Order of two Bloch levels at k = (0, 1/2, 1) in a rhombohedral lattice with space group R32

A particle in the infinite continuum has H = −∇² + V, with

V = 0.3 C₁ − 0.2 C₂ − 0.1 C₃
C₁ = cos 3z
C₂ = cos(x + z) + cos(y − z) + cos(x − y − z)
C₃ = [sin(2x − y) − sin(x − 2y) − sin(x + y)] cos 3z

The coordinates are the phases bᵢ·r of the conventional cell's reciprocal basis, so ∇² = ∂x² + ∂x∂y + ∂y² + 0.1∂z², with energies in units of ħ²b₁²/2m. Reciprocal vectors G = (h, j, l) have integer entries with j + l − h divisible by 3, and |G|² = h² + hj + j² + 0.1l².

At Bloch vector k = (0, 1/2, 1), sector A is odd under (x, y, z) → (x − y, −y, −z). Sector B is even under (x − y, −y, −z). Bound their lowest levels, E_A and E_B, and Δ = E_B − E_A.

Bounds are rounded outwards (lower ones down, upper ones up), and each term in a sum's upper bound is rounded up. Percentages, and bounds on Δ for this V, come from the printed numbers.

Term by term V ≥ −(0.3×1 + 0.2×3 + 0.1×3) = −1.2, and subdividing the cell proves V ≥ v = −0.646.

Sector A has symmetrized waves of kinetic energy 0.35, 0.65, 1.65, …, of which eleven are needed.

function | kinetic energy t | mean square
f₁ = sin(y/2 + z) | 0.35 | 1/2
f₂ = sin(y/2 − 2z) | 0.65 | 1/2
f₃ = sin(y/2 + 4z) | 1.85 | 1/2
f₄ = cos(x − 3y/2 − 2z) − cos(x + y/2 + 2z) | 2.15 | 1
f₅ = sin(x − 3y/2 − 2z) − sin(x + y/2 + 2z) | 2.15 | 1
f₆ = sin(3y/2) | 2.25 | 1/2
f₇ = cos(x − 3y/2 + 4z) − cos(x + y/2 − 4z) | 3.35 | 1
f₈ = cos(2x − 3y/2 + 2z) − cos(2x − y/2 − 2z) | 3.65 | 1
f₉ = cos(2x − 3y/2 − 4z) − cos(2x − y/2 + 4z) | 4.85 | 1
f₁₀ = cos(x − 5y/2 + 2z) − cos(x + 3y/2 − 2z) | 5.15 | 1
f₁₁ = cos(x − 5y/2 − 4z) − cos(x + 3y/2 + 4z) | 6.35 | 1

C₁f₁ = (1/2) f₂ + (1/2) f₃
C₂f₁ = −(1/2) f₂ − (1/2) f₅ + (1/2) f₆
C₃f₁ = (1/4) f₄ + (1/4) f₇ + (1/4) f₈ + (1/4) f₉ − (1/4) f₁₀ − (1/4) f₁₁
Vf₁ = 0.25 f₂ + 0.15 f₃ − 0.025 f₄ + 0.1 f₅ − 0.1 f₆ − 0.025 f₇ − 0.025 f₈ − 0.025 f₉ + 0.025 f₁₀ + 0.025 f₁₁

So f₁ has energy θ = 0.35, and squared couplings (after normalization) w₂ = 0.25² = 0.0625, w₃ = 0.15² = 0.0225, w₄ = 0.025²×2 = 0.00125, w₅ = 0.1²×2 = 0.02, w₆ = 0.1² = 0.01, w₇ = 0.025²×2 = 0.00125, w₈ = 0.025²×2 = 0.00125, w₉ = 0.025²×2 = 0.00125, w₁₀ = 0.025²×2 = 0.00125 and w₁₁ = 0.025²×2 = 0.00125. W = V − v is nonnegative with mean 0.646 in f₁, so Cauchy–Schwarz gives W ≥ |Wf₁⟩⟨Wf₁|/⟨f₁, Wf₁⟩ (Aronszajn). This rank-one term lifts the lowest level of −∇² + v from −0.296 to at least E, for any E between that and the next level, 0.004, at which Σ w/(t + v − E) ≤ 0.646²/(E + 0.296) − 0.646. At E = −0.06 the left side is 0.0625/0.064 + 0.0225/1.264 + 0.02125/1.564 + 0.01/1.664 + 0.00125/2.764 + 0.00125/3.064 + 0.00125/4.264 + 0.00125/4.564 + 0.00125/5.764 ≤ 0.977 + 0.018 + 0.014 + 0.007 + 0.001 + 0.001 + 0.001 + 0.001 + 0.001 = 1.021 and the right is at least 1.122, so E_A ≥ −0.06. V averages 0 in f₂, so f₁ + u f₂ has energy (0.35 + 0.5 u + 0.65 u²)/(1 + u²), and u = −0.57 gives E_A ≤ 0.21.

Sector B starts at t = 0.35, 0.65, 0.75, …, of which twelve are needed.

function | t | mean square
g₁ = cos(y/2 + z) | 0.35 | 1/2
g₂ = cos(y/2 − 2z) | 0.65 | 1/2
g₃ = cos(x − y/2) | 0.75 | 1/2
g₄ = cos(y/2 + 4z) | 1.85 | 1/2
g₅ = cos(x − 3y/2 − 2z) + cos(x + y/2 + 2z) | 2.15 | 1
g₆ = sin(x − 3y/2 − 2z) + sin(x + y/2 + 2z) | 2.15 | 1
g₇ = cos(3y/2) | 2.25 | 1/2
g₈ = sin(x − 3y/2 + 4z) + sin(x + y/2 − 4z) | 3.35 | 1
g₉ = sin(2x − 3y/2 + 2z) + sin(2x − y/2 − 2z) | 3.65 | 1
g₁₀ = sin(2x − 3y/2 − 4z) + sin(2x − y/2 + 4z) | 4.85 | 1
g₁₁ = sin(x − 5y/2 + 2z) + sin(x + 3y/2 − 2z) | 5.15 | 1
g₁₂ = sin(x − 5y/2 − 4z) + sin(x + 3y/2 + 4z) | 6.35 | 1

C₁g₁ = (1/2) g₂ + (1/2) g₄
C₂g₁ = (1/2) g₂ + g₃ + (1/2) g₅ + (1/2) g₇
C₃g₁ = −(1/4) g₆ − (1/4) g₈ + (1/4) g₉ + (1/4) g₁₀ − (1/4) g₁₁ − (1/4) g₁₂
Vg₁ = 0.05 g₂ − 0.2 g₃ + 0.15 g₄ − 0.1 g₅ + 0.025 g₆ − 0.1 g₇ + 0.025 g₈ − 0.025 g₉ − 0.025 g₁₀ + 0.025 g₁₁ + 0.025 g₁₂

Here θ = 0.35, and w₂ = 0.05² = 0.0025, w₃ = 0.2² = 0.04, w₄ = 0.15² = 0.0225, w₅ = 0.1²×2 = 0.02, w₆ = 0.025²×2 = 0.00125, w₇ = 0.1² = 0.01, w₈ = 0.025²×2 = 0.00125, w₉ = 0.025²×2 = 0.00125, w₁₀ = 0.025²×2 = 0.00125, w₁₁ = 0.025²×2 = 0.00125 and w₁₂ = 0.025²×2 = 0.00125. Now W has mean 0.646, and E = −0.01 lies between −0.296 and 0.004. The sum is 0.0025/0.014 + 0.04/0.114 + 0.0225/1.214 + 0.02125/1.514 + 0.01/1.614 + 0.00125/2.714 + 0.00125/3.014 + 0.00125/4.214 + 0.00125/4.514 + 0.00125/5.714 ≤ 0.179 + 0.351 + 0.019 + 0.015 + 0.007 + 0.001 + 0.001 + 0.001 + 0.001 + 0.001 = 0.576, against 0.646²/0.286 − 0.646 ≥ 0.813, so E_B ≥ −0.01. V averages 0 in g₃, so g₁ + u g₃ has energy (0.35 − 0.4 u + 0.75 u²)/(1 + u²), and u = 0.41 gives E_B ≤ 0.27.

So far −0.22 ≤ Δ ≤ 0.33, which leaves the order open. Now let P project on a sector's n functions of least kinetic energy, listed above or not. Ritz's upper bound ignores the rest. Schur's lower bound keeps the couplings to them, but lowers V to −0.646 among them. Aronszajn's lowers W = V + 0.646 ≥ 0 to WP(PWP)⁻¹PW, and also bounds the second level, which Temple's inequality needs.

sector | n | Ritz (upper) | Schur | Aronszajn | Temple | (upper − best lower)/splitting | time
A | 1 | 0.35 | −0.14 | −0.06 | −0.96 | 813% | 5 ms
A | 4 | 0.206 | 0.161 | 0.165 | 0.086 | 81% | 5 ms
A | 9 | 0.184 | 0.172 | 0.172 | 0.142 | 24% | 6 ms
A | 21 | 0.1756 | 0.1745 | 0.1745 | 0.1671 | 2.2% | 8 ms
A | 47 | 0.174668 | 0.174597 | 0.174598 | 0.173837 | 0.14% | 17 ms
A | 109 | 0.17460375 | 0.17460356 | 0.17460356 | 0.17459959 | 0.00038% | 45 ms
B | 1 | 0.35 | −0.04 | −0.01 | no bound | 714% | 4 ms
B | 4 | 0.262 | 0.205 | 0.212 | 0.050 | 99% | 4 ms
B | 9 | 0.240 | 0.219 | 0.220 | 0.147 | 40% | 6 ms
B | 21 | 0.2261 | 0.2248 | 0.2249 | 0.2126 | 2.4% | 8 ms
B | 49 | 0.225065 | 0.225012 | 0.225012 | 0.224099 | 0.11% | 18 ms
B | 113 | 0.22501609 | 0.22501589 | 0.22501589 | 0.22500957 | 0.00040% | 50 ms

Hence 0.05041214 ≤ Δ ≤ 0.05041253, and A is lower. Among all the levels at this k (uncertified), E_A is band 1 and E_B is band 2.

First-order perturbation theory gives Δ = 0, missing the splitting. Second order gives 0.35 − 0.0625/0.3 − 0.0225/1.5 − 0.02125/1.8 − 0.01/1.9 − 0.00125/3 − 0.00125/3.3 − 0.00125/4.5 − 0.00125/4.8 − 0.00125/6 ≈ 0.108 for A, which is provably too low, by about 132% of |Δ|. For B it gives 0.35 − 0.0025/0.3 − 0.04/0.4 − 0.0225/1.5 − 0.02125/1.8 − 0.01/1.9 − 0.00125/3 − 0.00125/3.3 − 0.00125/4.5 − 0.00125/4.8 − 0.00125/6 ≈ 0.208, which is provably too low, by about 34% of |Δ|.

By Hellmann–Feynman, ⟨C⟩ is a level's slope in that term's amplitude. Every term has mean 0 in f₁ and g₁. The means in the converged states are uncertified, and the last column is proved.

term | mean in state A | in state B | Δ without the term
C₁ | −0.51 | −0.24 | [−0.0760, −0.0759]
C₂ | 0.61 | 0.74 | [−0.000001, 0.000001]
C₃ | 0.05 | 0.04 | [0.0502, 0.0503]

Removing C₁ reverses the order.